A band-filling lower bound for the Hubbard model on the kagome lattice at n = 10/9

Spin-½ electrons move on an infinite two-dimensional lattice with sites A, B and C in each cell. Each cell's bonds, with the far end's cell offset in brackets, are A–B, A–C, B–C, B–A(1,0), C–A(0,1), B–C(1,−1). Each site has four bonds.

  H = −Σ_bonds t T_ij + Σ_sites U d_i,

with T_ij = Σ_σ (c†_iσ c_jσ + h.c.), n_i = n_i↑ + n_i↓ and d_i = n_i↑ n_i↓. Here t = 1 and U = 8. There are n = 10/9 electrons per site, or 10/3 per cell, and e is the ground-state energy per site. How well does Pauli's principle for the Hubbard operators bound e?

Bounds are rounded outwards (lower ones down, upper ones up). Gaps and percentages come from the printed numbers.

All sites are equivalent, so a ground state averaged over lattice symmetries and spin rotations has ⟨n_iσ⟩ = 5/9. Split c_σ into ξ_σ = c_σ(1 − n_−σ) and η_σ = c_σ n_−σ. Their mean anticommutators are 4/9 and 5/9, with no cross term. On a site Σ_σ η†η = 2d and ξ†η = 0, so for any μ and λ, H − μN is a quadratic form in (ξ, η). Each level ε of the hopping matrix gives it the block [[ε − μ, ε − λ], [ε − λ, ε − μ + 4]]. Since 0 ≤ A†A ≤ {A, A†} for any sum A of these operators, the matching block of occupations lies between 0 and diag(4/9, 5/9). Its least energy f is the sum of the negative eigenvalues of that diagonal matrix times the form's block. They solve E² − τE + D = 0, with τ the product's trace and D its determinant. With both spins,
  e ≥ (10/9)μ + 2 avg f(ε),
where avg is the mean over the levels.

At wave vector k the levels solve ε³ − (6 + 2 cos k₁ + 2 cos k₂ + 2 cos(k₁ − k₂))ε + 4 + 4 cos k₁ + 4 cos k₂ + 4 cos(k₁ − k₂) = 0. Let w sum the products of t over the walks of j steps from A to each site. By j:
    1: 1 on B(−1,0), C(0,−1), B, C. Σw² = 4.
    2: 4 on A; 1 on A(−1,0), B(−1,0), C(−1,0), B(−1,1), A(0,−1), B(0,−1), C(0,−1), B, C, A(0,1), C(1,−1), A(1,0). Σw² = 28.
    3: 7 on 4 sites; 4 on A; 2 on 10 sites; 1 on 12 sites. Σw² = 264.
    4: 28 on A; 15 on 4 sites; 12 on 4 sites; 11 on 4 sites; 6 on A(−1,1), A(1,−1); 4 on 8 sites; 3 on 4 sites; 2 on A(−1,−1), A(1,1); 1 on 16 sites. Σw² = 3004.
    5: 66 on 4 sites; 60 on A; 36 on 4 sites; 34 on 4 sites; 32 on A(−1,1), A(1,−1); 20 on 8 sites; 17 on 4 sites; 8 on A(−1,−1), A(1,1); 6 on 4 sites; 5 on 8 sites; 4 on 4 sites; 2 on 10 sites; 1 on 12 sites. Σw² = 37824.
    6: 264 on A; 196 on 4 sites; 152 on 4 sites; 139 on 4 sites; 112 on A(−1,1), A(1,−1); 79 on 8 sites; 63 on 4 sites; 44 on A(−1,−1), A(1,1); 32 on 4 sites; 29 on 8 sites; 24 on 4 sites; 12 on A(−2,2), A(2,−2); 11 on 8 sites; 7 on 8 sites; 5 on 4 sites; 3 on 4 sites; 2 on 8 sites; 1 on 16 sites. Σw² = 502784.
The moment M_j = avg ε^j is (−1)^j w at the start, and M_2j = Σw². These and longer walks give M_1 = 0, M_2 = 4, M_3 = −4, M_4 = 28, M_5 = −60, M_6 = 264, M_7 = −784 and M_8 = 3004.

A site's |t| add up to 4, so x = ε/4 lies in [−1, 1], and any polynomial p(x) ≤ f there gives a bound. It suffices that p ≤ 0, p ≤ τ and p² − τp + D ≥ 0, which exact root isolation confirms. The mean of x^j is M_j/4^j, shown rounded where it is long.
  μ = 3.2, λ = 0.5: τ = ε − 44/45, D = −(28/81)ε − 281/405, p = −1.516x² + 2.217x − 1.503, and 32/9 + 2(−1.503 − 1.516 × 0.25) gives e ≥ −0.2085.
  μ = 3.5, λ = 0.8: τ = ε − 23/18, D = −(28/81)ε − 239/405, p = 0.324x⁴ − 0.291x³ − 1.716x² + 2.529x − 1.648, and 35/9 + 2(−1.648 − 1.716 × 0.25 − 0.291 × (−0.0625) + 0.324 × 0.10938) gives e ≥ −0.1579.
  μ = 3.3, λ = 0.8: τ = ε − 97/90, D = −(20/81)ε − 59/81, p = −0.32x⁶ + 0.405x⁵ + 0.8x⁴ − 0.634x³ − 1.749x² + 2.55x − 1.555, and 11/3 + 2(−1.555 − 1.749 × 0.25 − 0.634 × (−0.0625) + 0.8 × 0.10938 + 0.405 × (−15/256) − 0.32 × 33/512) gives e ≥ −0.1523.
For the last, with each entry rounded from its exact value:
ε | τ | D | roots | f | p
−4 | −5.078 | 0.259 | −5.026, −0.052 | −5.078 | −5.145
−3 | −4.078 | 0.012 | −4.075, −0.003 | −4.078 | −4.084
−2 | −3.078 | −0.235 | −3.152, 0.074 | −3.152 | −3.156
−1 | −2.078 | −0.481 | −2.288, 0.210 | −2.288 | −2.289
0 | −1.078 | −0.728 | −1.548, 0.470 | −1.548 | −1.555
1 | −0.078 | −0.975 | −1.027, 0.949 | −1.027 | −1.033
2 | 0.922 | −1.222 | −0.737, 1.659 | −0.737 | −0.739
3 | 1.922 | −1.469 | −0.586, 2.508 | −0.586 | −0.602
4 | 2.922 | −1.716 | −0.501, 3.423 | −0.501 | −0.503

Upper bounds come from trial states. Uncorrelated sites, filled at random so as to minimize just the on-site terms, have energy 8/9. A Hartree–Fock state in a tripled cell (local spins up to 0.44, a net spin of 0.08 per site, densities that differ by up to 0.26 on equivalent sites) gives e ≤ 0.3403. Separate strips holding 8/9 of the bonds, in matrix-product states of bond dimension 120, give e ≤ 0.2318. A gap is the distance from a lower bound to 0.2318, relative to the energy 8/9 − 0.2318 ≈ 0.6571 gained over the uncorrelated sites.

Higher degrees use longer walks:
highest degree allowed | μ | λ | lower bound | gap | seconds
2 | 3.2 | 0.5 | −0.2085 | 67% | 0.2
4 | 3.5 | 0.8 | −0.1579 | 59% | 0.1
6 | 3.3 | 0.8 | −0.1523 | 58% | 0.3
8 | 3.39 | 0.82 | −0.1415 | 57% | 0.2
12 | 3.39 | 0.82 | −0.1402 | 57% | 0.3
16 | 3.39 | 0.82 | −0.1398 | 57% | 0.5
24 | 3.39 | 0.81 | −0.1394 | 56% | 0.7

Bounding the two parts of H separately gives −1.6566 for the free band (at degree 24) and 8/9 for the on-site term, or −0.7678 together, a gap of 152%. The table's last row closes 63% of that. With λ = μ, so that no multiple of ξ†η = 0 is added to H − μ Σ c†c, degree 24 gives −0.7824 in place of −0.1394.

Anderson's bound instead spreads one cell of H − μN over equivalent terms of an operator h on the sites A01 B01 C01 A02 C10 A11, numbered from 1, and takes its lowest level over all particle numbers. Sites are named by position, so B10 is site B of cell (1,0). The best weights, at μ = 6.1, round to
  h = −1.07 T_12 − 0.9 T_13 − 1.16 T_23 − 1.94(T_25 + T_26)/2 − 0.13 T_34 − 0.8 T_56 + 3.44 d_1 + 10.22 d_2 + 4.28 d_3 + 0.01 d_4 + 6.05(d_5 + d_6)/2 − 2.66 n_1 − 7.81 n_2 − 3.27 n_3 − 0.01 n_4 − 4.55(n_5 + n_6)/2.
With 0, 1, 2, … electrons the lowest levels are about 0.00, −8.67, −13.70, −16.84, −19.42, −20.453, −20.483, −20.492, −20.443, −19.57, −18.02, −16.22, −12.60. The proved minimum gives e ≥ [−20.4921 + 6.1 × 10/3]/3 ≥ −0.0530. A separate certificate, not shown, has less rounded coefficients, and its own minimum over all particle numbers gives −0.0482.
Below, U varies, and new upper bounds are from mean-field states.
U | separate parts | degree 24 | cluster | upper bound
2 | −1.4343 | −1.1455 | −1.2392 | −1.0351
4 | −1.2121 | −0.7598 | −0.7818 | −0.4247
8 | −0.7678 | −0.1394 | −0.0482 | 0.2318
16 | 0.1212 | 0.8956 | 1.0631 | 1.3573
32 | 1.8990 | 2.7679 | 2.9700 | 3.1738
The cluster beats the degree-24 bound at U = 8, 16 and 32.

Result: −0.0482 ≤ e ≤ 0.2318, a gap of 43%. The lower bound comes from the separate certificate for the cluster. The best mean-field energy found, 0.3403, is too high by 0.1085 to 0.3885.